LiH³⁺ at a bond length of 0.4: finding a lower bound with a short, complete proof

An electron moves around two fixed nuclei on the z axis: A, of charge 3, at z = −0.2, and B, of charge 1, at z = 0.2. Its distances are a from A and b from B. E is the ground-state energy. In atomic units, without the constant Coulomb energy between A and B,
  H = −∇²/2 + V, with V = −3/a − 1/b.
A large variational calculation gives a computed E, which guides the searches but is not used in the proofs. The task is to prove a lower bound without a basis set, and to find an upper bound.

Use the prolate spheroidal coordinates λ = 5(a + b)/2 and μ = 5(a − b)/2, and let p = λ² − μ², so that λ ≥ 1, −1 ≤ μ ≤ 1 and V = 10μ/p − 20λ/p. The lowest state is unique and has no nodes, so it is a function of λ and μ. With Δ = ∇²,
  |∇λ|² = 25(λ² − 1)/p, |∇μ|² = 25(1 − μ²)/p, ∇λ·∇μ = 0, Δλ = 50λ/p, Δμ = −50μ/p.

The local energy of φ = exp(−S) is
  W = Hφ/φ = V + ΔS/2 − |∇S|²/2.
For any state ψ of this form, integration by parts gives ⟨ψ|H − W|ψ⟩ = ∫|∇ψ − ψ∇φ/φ|²/2 ≥ 0, so E ≥ inf W (Barta's inequality). Here S must be finite inside the region. It may have cusps, but no kink across a surface, which would add a delta function to W. To be checked by hand, the proof must be short, so allow at most 15 terms in the numerator of W minus a constant, as one fraction in λ and μ. Limits are for ε → 0⁺. Proved bounds are rounded outwards, the window comes from the printed bounds, and its percentage is rounded up.

A beam search adds simple terms to S one at a time, within that limit, with constants sized from the variational calculation. At each step it keeps up to three forms of S, judged by their gap to the computed E and the length of the numerator, and in all it tries about 70. The steps below retrace the winning form, and show in hindsight that all but the last fall short of the final bound. Each new term is compared with others that are picked afterwards, from those that do clearly worse, or from the best few of those that are too long for the search.

Start with S = αλ + βμ, for which
  W = −25α²(λ² − 1)/(2p) − 25β²(1 − μ²)/(2p) + 5(5α − 4)λ/p + 5(2 − 5β)μ/p.
A search over simple configurations finds a few that bound inf W from above.
  At λ = 1 + ε, μ = 1 (at B), εW tends to C₁ = 25α/2 − 25β/2 − 5, which must not be negative.
  At λ = 1, μ = ε − 1 (at A), εW tends to C₂ = 25α/2 + 25β/2 − 15, which must not be negative.
  At λ = 3, μ = 1 (on the axis, 0.40 from B), W is W₁ = −25α²/2 + 75α/8 − 25β/8 − 25/4.
So inf W ≤ W₁ + C₁/3 + 7C₂/12 = −25α²/2 + 125α/6 − 50/3 = −575/72 − 25(6α − 5)²/72. Whatever the coefficients, that is at most −7.9.

Some candidates for a term γf, with all the coefficients optimized (computed):
  f | terms in the numerator | best γ | inf W
  μ² | 7 | −0.062 | −6.87
  1/(3 + μ) | 17 | −1.4 | −7.10
  μ⁴ | 10 | −0.032 | −7.17
  ln(3 + λ² − μ²) | 22 | 0.25 | −7.49
Another candidate within the limit, ln(4 − μ), does better at this step. But the winning form has f = μ², for which Δf = 50(1 − 3μ²)/p, so that S = αλ + βμ + γμ² and
  W = 25γ(1 − μ²)/p − 25α²(λ² − 1)/(2p) + 5(5α − 4)λ/p + 5(2 − 5β)μ/p − 50γμ²/p − 25(1 − μ²)(β + 2γμ)²/(2p).
A search over simple configurations finds a few that bound inf W from above.
  At λ = 2, μ = −0.5 (0.30 from A), W is W₁ = −10α² − 5β²/2 + 5βγ − 5γ²/2 + 40α/3 + 10β/3 + 5γ/3 − 12.
  At λ = 2, μ = −1 (on the axis, 0.20 from A), W is W₂ = −25α²/2 + 50α/3 + 25β/3 − 50γ/3 − 50/3.
  At λ = 2, μ = 1 (on the axis, 0.20 from B), W is W₃ = −25α²/2 + 50α/3 − 25β/3 − 50γ/3 − 10.
So inf W ≤ 85W₁/108 + W₂/12 + 7W₃/54 = −2275α²/216 − 425β²/216 + 425βγ/108 − 425γ²/216 + 2275α/162 + 725β/324 − 725γ/324 − 655/54 = −25015/3672 − 2275(3α − 2)²/1944 − 25(51β − 51γ − 29)²/33048. Whatever the coefficients, that is at most −6.81.

Some candidates for a term δf, with all the coefficients optimized (computed):
  f | terms in the numerator | best δ | inf W
  ln(2 + μ) | 13 | −0.11 | −6.817
  1/λ² | 12 | 0.0099 | −6.826
  ln(λ² + μ²) | 25 | −0.016 | −6.808
  ln(20 + λ² − μ²) | 28 | 0.16 | −6.781
  ln(λ) | 9 | −0.033 | −6.782
  μ⁵ | 12 | −0.0042 | −6.822
Another candidate within the limit, ln(1 + λ), does better at this step. But the winning form has f = ln(λ), for which Δf = 25(1/λ² + 1)/p, so that S = αλ + βμ + γμ² + δ ln(λ) and
  W = −25δ(λ² − 1)/(2λ²p) + 25γ(1 − μ²)/p + 25δ/p + 5(5α − 4)λ/p + 5(2 − 5β)μ/p − 50γμ²/p − 25(δ/λ + α)²(λ² − 1)/(2p) − 25(1 − μ²)(β + 2γμ)²/(2p).

Some candidates for a term ηf, with all the coefficients optimized (computed):
  f | terms in the numerator | best η | inf W
  ln(2 − μ) | 19 | 0.22 | −6.712
  μ/λ | 15 | no gain (meaning under about 1% of what is left to gain)
  μ⁵ | 14 | −0.0040 | −6.734
  ln(1 + λ) | 14 | −0.088 | −6.758
The winning form has f = μ⁵, for which Δf = 250(2μ³ − 3μ⁵)/p, so that S = αλ + βμ + γμ² + δ ln(λ) + ημ⁵.
The optimum has α ≈ 0.720, β ≈ 0.419, γ ≈ −0.0580, δ ≈ −0.0344 and η ≈ −0.00402. To leave room to round the coefficients, aim for E ≥ −6.74.

Round the coefficients to fractions one at a time, optimizing the rest again. Repeat with larger denominators, and keep the shortest proof found. With S = 0.721λ + 0.419μ − 0.058μ² − 0.035 ln(λ) − 0.004μ⁵,
  p(V + 6.74) = 6.74λ² − 20λ + 10μ − 6.74μ²
  pΔS/2 = −0.4375/λ² − 0.4375 + 18.025λ − 1.45 − 10.475μ + 4.35μ² − μ³ + 1.5μ⁵
  p|∇S|²/2 = 12.5(0.721 − 0.035/λ)²(λ² − 1) + 12.5(1 − μ²)(0.419 − 0.116μ − 0.02μ⁴)²
The variables separate, as p(W + 6.74) = F + G with
  F = −0.4221875/λ² − 0.630875/λ + 6.0452 − 1.344125λ + 0.2419875λ²
  G = −1.45 − 0.475μ − 2.39μ² − μ³ + 1.5μ⁵ − 12.5(1 − μ²)(0.419 − 0.116μ − 0.02μ⁴)²
Numerically, F is lowest near λ = 2.44, at 3.8768, and G near μ = 0.90, at −3.8725. As p > 0, it is enough to prove F ≥ 3.875 and G ≥ −3.875.
Clearing the denominators of F,
  N = 80000λ²(F − 3.875) = −33775 − 50470λ + 173616λ² − 107530λ³ + 19359λ⁴
Put λ = 1 + w, with w ≥ 0. Then
  N = 1200 + 51608w − 32820w² − 30094w³ + 19359w⁴
    Its terms come closest to cancelling near w = 1.4, so try simple squares, including some that are small there, and choose among them by linear programming:
    = 10(1 + 53w + 26w²)(10 − 7w)² + 1650w²(3 − 2w)² + 200 + 8w + 40w² + 136w³ + 19w⁴
Clearing the denominators of G,
  M = 80000(3.875 + G) = 18439 + 59208μ − 29095μ² − 177208μ³ + 30216μ⁴ + 115360μ⁵ − 16760μ⁶ + 4640μ⁷ − 400μ⁸ + 400μ¹⁰
Put μ = 1 − 2v, with 0 ≤ v ≤ 1. Then
  M = 4800 − 199556v + 2508068v² − 7600448v³ + 9184256v⁴ − 6100480v⁵ + 5665280v⁶ − 6328320v⁷ + 4505600v⁸ − 2048000v⁹ + 409600v¹⁰
    = (1 − v)(191 + 4v + 40v² + 2v⁶)(5 − 102v + 133v²)² + 17000v²(1 − v³)(2 − 3v)² + 100v⁷(13 − 14v²)² + 2(1 − v)⁴(50 + 17700v² + 115000v³ + 42060v⁵ + 313427v⁶ + 39123v⁷)/5 + 257184v⁴(1 − v)⁶ + 5 + 19v + 34v² + 142v³ + 65v⁴ + 75v⁵ + 1156v⁶/5 + 644v¹¹/5
In the final forms, every term is a product of squares and of factors that are nonnegative in the allowed ranges, so W ≥ −6.74 everywhere, and E ≥ −6.74.

For an upper bound, try ψ = P exp(−S), with S = αλ and P a polynomial. With the parameters optimized (computed), a constant polynomial gives −6.2026.
For one more term in it, 10 candidates are tried. The best, and a few of those that do clearly worse, would give:
  μ: −6.6251
  λ: −6.2038
  λμ²: −6.2134
  μ⁴: −6.2135
  λμ: −6.4717
Keep μ.
The other nine are tried for the next term, and are listed in the same way:
  μ⁴: −6.6578
  λμ²: −6.6575
  λμ: −6.6251
  μ²: −6.6672
  λ³: −6.6254
Keep μ².

Take S = 7λ/10 and P = 7 − 3μ + μ². By the variational principle E ≤ ⟨WP² + |∇P|²/2⟩/⟨P²⟩, where ⟨X⟩ is the mean of X with weight exp(−2S). Here
  W = V + ΔS/2 − |∇S|²/2 = (49 − 20λ + 80μ − 49λ²)/(8p)
  P² = 49 − 42μ + 23μ² − 6μ³ + μ⁴
  |∇P|²/2 = 25(9 − 12μ − 5μ² + 12μ³ − 4μ⁴)/(2p)
The volume element is proportional to λ² − μ², with μ from −1 to 1 and λ from 1 to ∞. Every integrand is then a polynomial times exp(−kλ), and the integrals Aₙ of λⁿ exp(−kλ) obey Aₙ = A₀ + nAₙ₋₁/k.
With the exact means, ⟨P²⟩ ≈ 56.1860 and ⟨WP² + |∇P|²/2⟩ ≈ −374.576, which proves E ≤ −6.6667.

Together, −6.74 ≤ E ≤ −6.6667, a window of 0.0733. The continuum starts at 0, so the state is bound, and the window is at most 1.1% of its binding energy.